Temple's bound for LiH₂⁴⁺ as a bent triatomic

Nuclei 1–3, of charges 3, 1, 1, are fixed in the xy plane with R₁₂ = 2.5, R₂₃ = 3.75 and an angle of 45° at 2, which the x axis bisects. An electron in ℝ³, at distances r₁, r₂, r₃ from them, has H = −½Δ − 3/r₁ − 1/r₂ − 1/r₃ in atomic units. We enclose its ground energy E from a trial function's mean ⟨H⟩ and variance σ².

Bounds are rounded outwards (lower ones down, upper ones up), and gaps come from the printed numbers. Each basis's ⟨H⟩ and Eckart's numerator are rounded up, and ρ and Eckart's denominator down.

The point group is Cs, and no two sites are equivalent. The distances, which the sums use unrounded, are
site | to 1 | to 2 | to 3 | others' charge/distance, summed | ⟨H⟩ in its 1s orbital
1 | 0 | 2.5 | 2.66 | 0.777 | −5.28
2 | 2.5 | 0 | 3.75 | 1.47 | −1.94
3 | 2.66 | 3.75 | 0 | 1.40 | −1.88

The ground state has no node, so the group leaves it unchanged, and all trial functions below are invariant too. If ρ is at most the next level of that symmetry, then ⟨(H−E)(H−ρ)⟩ ≥ 0, so E ≥ ⟨H⟩ − σ²/(ρ − ⟨H⟩) once ⟨H⟩ < ρ. Birman–Schwinger with N Sturmian shells on each of the 3 sites and a bounded tail certifies these floors under the first three such levels:
N | lowest | second | third | time
2 | −6.73 | −2.78 | −2.75 | 20 ms
4 | −5.80 | −2.29 | −2.12 | 20 ms
6 | −5.50 | −2.22 | −2.07 | 50 ms
8 | −5.40 | −2.20 | −2.06 | 0.1 s
12 | −5.33 | −2.19 | −2.05 | 1.6 s
13 | −5.315 | −2.183 | −2.049 | 3.1 s
So take ρ = −2.19.

As a first trial function u, add up
2e^(−0.8r₁²) + 10e^(−4r₁²) + 8e^(−25r₁²).
With T = −½Δ and V = T − H, normalized u has ⟨T⟩ = 4.67, ⟨V⟩ = 9.89, ‖Tu‖² = 77.6, 2⟨Tu,Vu⟩ = 202.0 and ⟨V²⟩ = 172.1. So ⟨H⟩ is in [−5.22, −5.21] and σ² = ‖Hu‖² − ⟨H⟩² ≈ 77.6 − 202.0 + 172.1 − 27.2, from unrounded integrals, is at most 20.6, which gives E ≥ −5.22 − 20.6/3.02 ≥ −12.1.

Now give each site Gaussians with exponents 0.2×2.5ʲ, j = 0–31 for s, 1–10 for p, 1–6 for d and 2–4 for f, and keep their combinations of that symmetry; the interval integrals take 1.8 s. Temple uses the Ritz vector, and Lehmann's bound is Temple's maximized over the basis, which grows in j or in angular momentum, whichever gives the smaller σ². The split is the percentage of σ² within 0.04 of a site, from 0.04 to 0.4, and beyond 0.4 (uncertified).
basis | size | ⟨H⟩ | σ² ≤ | split | Temple | Lehmann | its gap/(−E)
s, j≤3 | 12 | −4.841 | 20.0 | 38/54/8 | −12.39 | −7.01 | 41%
s, j≤6 | 21 | −5.263 | 15.2 | 87/13/<1 | −10.21 | −6.73 | 28%
s, j≤10 | 33 | −5.276 | 3.07 | 99/1/<1 | −6.28 | −5.91 | 12%
s, j≤15 | 48 | −5.2765 | 0.325 | 98/<1/2 | −5.382 | −5.375 | 1.9%
s, j≤20 | 63 | −5.2765 | 0.0382 | 86/1/13 | −5.289 | −5.289 | 0.24%
s, j≤25 | 78 | −5.27658 | 0.00869 | 38/7/55 | −5.2794 | −5.2793 | 0.052%
sp, j≤25 | 138 | −5.27772 | 0.00383 | 86/1/13 | −5.2790 | −5.2790 | 0.024%
sp, j≤31 | 156 | −5.277727 | 0.000741 | 30/6/64 | −5.27797 | −5.27795 | 0.0042%
spd, j≤31 | 210 | −5.277764 | 0.000495 | 44/8/48 | −5.27793 | −5.27792 | 0.0030%
spdf, j≤31 | 246 | −5.277769 | 0.000442 | 49/8/43 | −5.27792 | −5.27791 | 0.0027%
In the last row Temple's bound is 0.000442/3.09 ≈ 0.00014 under ⟨H⟩, and beats the Sturmian floor −5.315.

Raising the top exponent from 1907 to 186265 divides σ² by 9.4 and lifts Temple's bound by 0.90, while the unrounded ⟨H⟩ moves by 6×10⁻⁵. A missing cusp costs variance in proportion to (charge × ψ)² at the site. The best ψ has |ψ| = 2.9 at {1}, |ψ| = 0.0040 at {2} and |ψ| = 0.0025 at {3}, which, counting every site, predicts shares of 100%, <1% and <1%; within 0.04 of the sites, the row s, j≤10 has 100%, <1% and <1%. In the row s, j≤3, Lehmann's vector cuts Temple's error, measured from −5.277769, 4.1-fold although only 27% of it is the wanted state; 44% is the last row's second Ritz state, at −2.17.

Leaving out some of the 246 functions moves the two unrounded bounds as follows:
left out | ⟨H⟩ rises by | Lehmann falls by
j>10 | 6.1×10⁻⁵ | 0.27
exponents up to 0.5 | 0.0040 | 0.0015
p | 0.00098 | 0.00029
d | 3.5×10⁻⁵ | 3.4×10⁻⁵
f | 4.9×10⁻⁶ | 1.0×10⁻⁵
those on {1} | 2.7 | 2.0
those on {2} | 8.3×10⁻⁶ | 1.1×10⁻⁵
those on {3} | 4.4×10⁻⁶ | 6.0×10⁻⁶

With ρ = −2.78 from N = 2, Temple's last gap would be 0.00018 in place of 0.00014. Lehmann's method with two levels under ρ = −2.05 gives E ≥ −5.27790. Its floor for the second level of this symmetry is no better than the Sturmian one, which, with the second Ritz value, puts that level in [−2.1830, −2.1737], which is [3.0947, 3.1042] above E. By Eckart's inequality, at most (⟨H⟩ − E)/(ρ − E) ≤ 0.00014/3.08 ≤ 4.6×10⁻⁵ of the last Ritz vector's squared norm lies outside the true state. Altogether −5.2779 ≤ E ≤ −5.277769.